Zero-point energy of ¹¹⁴Cd¹⁶O⁺ from local energies

The ²Π state of ¹¹⁴Cd¹⁶O⁺, not rotating and with electron spin ignored, is modelled in cm⁻¹ on the whole line by

H = −9.423 d²/dx² + V, V = 6900y² + 1900y³ + 400y⁴, y = 1 − e⁻ˣ < 1.

Here x = 2.8(r − 2.008) for a bond length r in Å, and the reduced mass 14.025 u gives the kinetic coefficient K = 9.423. V was fitted to B3LYP/def2-TZVPP energies from 1.78 to 2.45 Å (rms error 7 cm⁻¹ about its unrounded minimum) and made to keep a single well outside that range; the rounded numbers define H.

Enclose the lowest eigenvalue E₀, and test the spectroscopic formulas for ¹¹⁴Cd¹⁶O⁺ against it. All claims are about this model, not about experiment.

Bounds, including any figure marked "at least", are rounded outwards (lower ones down, upper ones up). Slacks and percentages come from the printed numbers.

Expanding, V = 6900(x² − 0.7246x³ + 0.2283x⁴ + …). Perturbation theory then gives levels Y₀₀ + ωₑ(v + ½) − ωₑxₑ(v + ½)², with ωₑ = 2√(9.423·6900) = 509.97529, ωₑxₑ = 6.05118 and Dunham's constant Y₀₀ = −0.27579.

A Morse curve D(y − η)² has levels (2v + 1)√(KD)(1 − η) − K(v + ½)². With D = 4684.5 and η = −0.0104, V minus that curve is about −0.5067 − 97.44y + 2216y² + 1900y³ + 400y⁴, which is at least −1.56 (lowest at y = 0.021). So

E₀ ≥ √(9.423·4684.5)·1.0104 − 9.423/4 − 1.56 ≥ 208.3.

For A = d/dx + W(y), H = K A†A + U with U = V − KW² + K(1 − y)dW/dy, so E₀ ≥ min U. A linear W repeats the Morse comparison. A term wy² in W would cancel the 1900y³ at w ≈ 3.74, and keeps U bounded below for |w| < √(400/9.423) = 6.52. Take

W = −0.3619 + 26.99y + 3.72y²,
U ≈ 253.093 − 0.1379y − 9.015y² + 7.809y³ + 269.6y⁴.

U has minima 253.017 at y = −0.137 and 253.016 at y = 0.123, so E₀ ≥ 253.01. That removes 99.6% of the Morse bound's slack. It is still 0.20 under the best upper bound below, 253.205055. In an uncertified grid solution the discarded K⟨A†A⟩ accounts for 0.00050 cm⁻¹, and the rest is the mean of U above the bound.

From above, take φ = exp(−26.7x − 27e⁻ˣ). Integrating by parts, 54⟨yⁿ⁺¹⟩ = (0.6 − n)⟨yⁿ⟩ + n⟨yⁿ⁻¹⟩, so ⟨y⟩ = 0.01111, ⟨y²⟩ = 0.01843621, ⟨y³⟩ = −6.645×10⁻⁵ and ⟨y⁴⟩ = 0.001027. The kinetic energy is 9.423·26.7/2, and

E₀ ≤ ⟨H⟩ ≈ 125.7971 + 127.2099 − 0.1263 + 0.4109, at most 253.292.

The local energy Hφ/φ ≈ 253.57 − 101.8y + 30.63y² + 1900y³ + 400y⁴ has variance σ² = 134.21. Also V ≥ 4760(y + 0.03)² − 14, which puts E₁ above 619.2. Temple's inequality, E₀ ≥ ⟨H⟩ − σ²/(E₁ − ⟨H⟩), then lowers ⟨H⟩ by 134.21/(619.2 − 253.292) ≈ 0.3668, to E₀ ≥ 252.924.

Now multiply φ by a polynomial F(y). Any positive ψ gives Barta's bound E₀ ≥ min Hψ/ψ, which is the factorization with W = −ψ′/ψ; a linear program chooses F for it. Temple's bound uses the F of lowest energy (Ritz's). Each slack is the distance below 253.205055, relative to the anharmonic shift |E₀ − ωₑ/2| = 1.78.

degree ≤ | Barta | slack | Temple | slack | Ritz (upper) | time
0 | −20473.9 | 1160000% | 252.924 | 16% | 253.292 | 200 ms
2 | −10888.8 | 626000% | 252.95 | 14% | 253.289 | 400 ms
4 | −4758.5 | 282000% | 253.2022 | 0.16% | 253.20547 | 600 ms
6 | −1027.5 | 71900% | 253.205031 | 0.0013% | 253.205058 | 800 ms
8 | 252.1 | 62% | 253.205052 | 0.00017% | 253.205055 | 2.1 s

Barta's certificate for degree ≤ 6 is F = 1 + 5.73y + 15.295y² + 20.935y³ + 15.27y⁴ + 5.606y⁵ + 0.8244y⁶. Its local energy dips to −1027.49 at y = −3.411, −1018.35 at y = −1.828, −1012.66 at y = −0.939 and −1017.22 at y = −0.286, while φ has an rms width of 0.14 in y. Sturm's theorem shows that neither F nor (H + 1027.5)(Fφ)/φ has a root with y ≤ 1.

No Barta bound in the table passes Temple's for φ alone. For ¹¹⁴Cd¹⁶O⁺ the best enclosure is 253.205052 ≤ E₀ ≤ 253.205055 cm⁻¹. Hence ωₑ/2 = 254.99 is too high by at least 1.7, ωₑ/2 − ωₑxₑ/4 = 253.475 is too high by at least 0.26 and ωₑ/2 − ωₑxₑ/4 + Y₀₀ = 253.19906 is too low by at least 0.0059.

Gaps and ratios use the printed bounds unless stated. Intermediate decimals and uncertified values are each rounded from full precision. The final lower bound is the table's at degree 8, and the worked certificates are lower rungs.